Two bosons and an impurity in a one-dimensional trap

Two identical bosons A of mass 4 and an atom B of mass 3 move on a continuous line, each in a harmonic trap with ħ = ω = 1. Pairs repel by gδ(x − x′), with g(AA) = 3 and g(AB) = 2. E is the lowest level of even parity of the internal motion, without the centre of mass's ½.

Bounds are rounded outwards (lower ones down, upper ones up). Gaps come from the printed numbers.

In mass-scaled coordinates this is a plane oscillator, where a pair of reduced mass μ makes a δ line of strength γ = g√μ: 3√2 = 4.2426 for AA and 2√(12/7) = 2.6186 for AB. Each ordering fills a wedge of angle φ, with cos²φ = 2 × (12/7)/4² = 3/14 (62.425°) for AAB and cos²φ = (12/7) × (12/7)/3² = 16/49 (55.150°) for ABA. Free levels are 1, 3, 3, 5, 5, 5, 7, 7, …, and hard cores on all three pairs give 1 + 180°/62.425° in AAB, so 1 ≤ E ≤ 3.884.

In the free state with (0, 0) quanta along and across AA, √π V = 4.2426 + 2 × 2.6186 ≈ 9.480, so first order estimates 1 + 9.480/√π = 6.349, beyond even the hard-core value.

Weinstein weakens each line by letting it act on only n Hermite modes. With G their free resolvent, each negative eigenvalue of 1/γ + G(ε) is a level lifted above ε. Take ε = 2.33 and the mode exp(−x²/2), which leaves 1.83 for the motion across. On one line G = Γ(−0.665)/2Γ(−0.165) = 0.29334. Between lines √π G = Σⱼ C(2j, j) 4⁻ʲ cos²ʲφ/(2j + 1 − ε):
AA and AB: −1/1.33 + (3/28)/0.67 + (27/1568)/2.67 + 0.00307/4.67 + 0.000577/6.67 + …, so the whole series gives G = −0.32991
AB and the other AB: −1/1.33 + (8/49)/0.67 + (96/2401)/2.67 + 0.0109/4.67 + 0.00311/6.67 + …, so G = −0.27662.
On AA and the normalized sum of the AB modes (whose coupling to AA gains √2), 1/γ + G = [[0.23570 + 0.29334, −0.46656], [−0.46656, 0.38188 + 0.29334 − 0.27662]], with eigenvalues −0.0073 and 0.935. Of one free level under 2.33, none can stay, so E ≥ 2.33. At 2.38, [[0.581, −0.434], [−0.434, 0.477]] lifts zero of one, too few.

Rayleigh–Ritz with polynomials in each wedge's polar coordinates gives upper bounds. Gaps are relative to the shift from 1, about 2.00.
n | trial functions | lower | upper | gap | time
1 | 6 | 2.33 | 3.22 | 45% | 80 ms
2 | 15 | 2.955 | 3.006 | 2.6% | 90 ms
4 | 45 | 2.9969 | 3.0030 | 0.31% | 0.10 s
8 | 91 | 3.0016 | 3.0030 | 0.070% | 0.15 s
16 | 191 | 3.00256 | 3.00293 | 0.019% | 0.30 s
32 | 305 | 3.00281 | 3.00293 | 0.0060% | 0.63 s
So 3.00281 ≤ E ≤ 3.00293. Eight modes give 2.121 without AA (whose trial ⟨V⟩ is 0.211) and 1.765 without AB (whose trial ⟨V⟩ is 0.501).

The same methods enclose the other low levels of this symmetry.
level | free | bounds (lower at n = 8) | all cores hard
second | 3 | [3.861817, 3.861823] | 1 + 180°/55.150° ≈ 4.264 in ABA
third | 3 | [4.8534, 4.8583] | 3 + 180°/62.425° ≈ 5.883 in AAB
fourth | 5 | [5.796895, 5.796904] | 3 + 180°/55.150° ≈ 6.264 in ABA
fifth | 5 | [6.031729, 6.031736] | 1 + 360°/62.425° ≈ 6.767 in AAB
sixth | 5 | [6.733, 6.745] | 5 + 180°/62.425° ≈ 7.883 in AAB

Scaling all couplings:
g(AA), g(AB) | lower at n = 16 | upper
0.3, 0.2 | 1.461901 | 1.461941
1.5, 1 | 2.46885 | 2.46928
6, 4 | 3.41720 | 3.41735
30, 20 | 3.8004594 | 3.8004670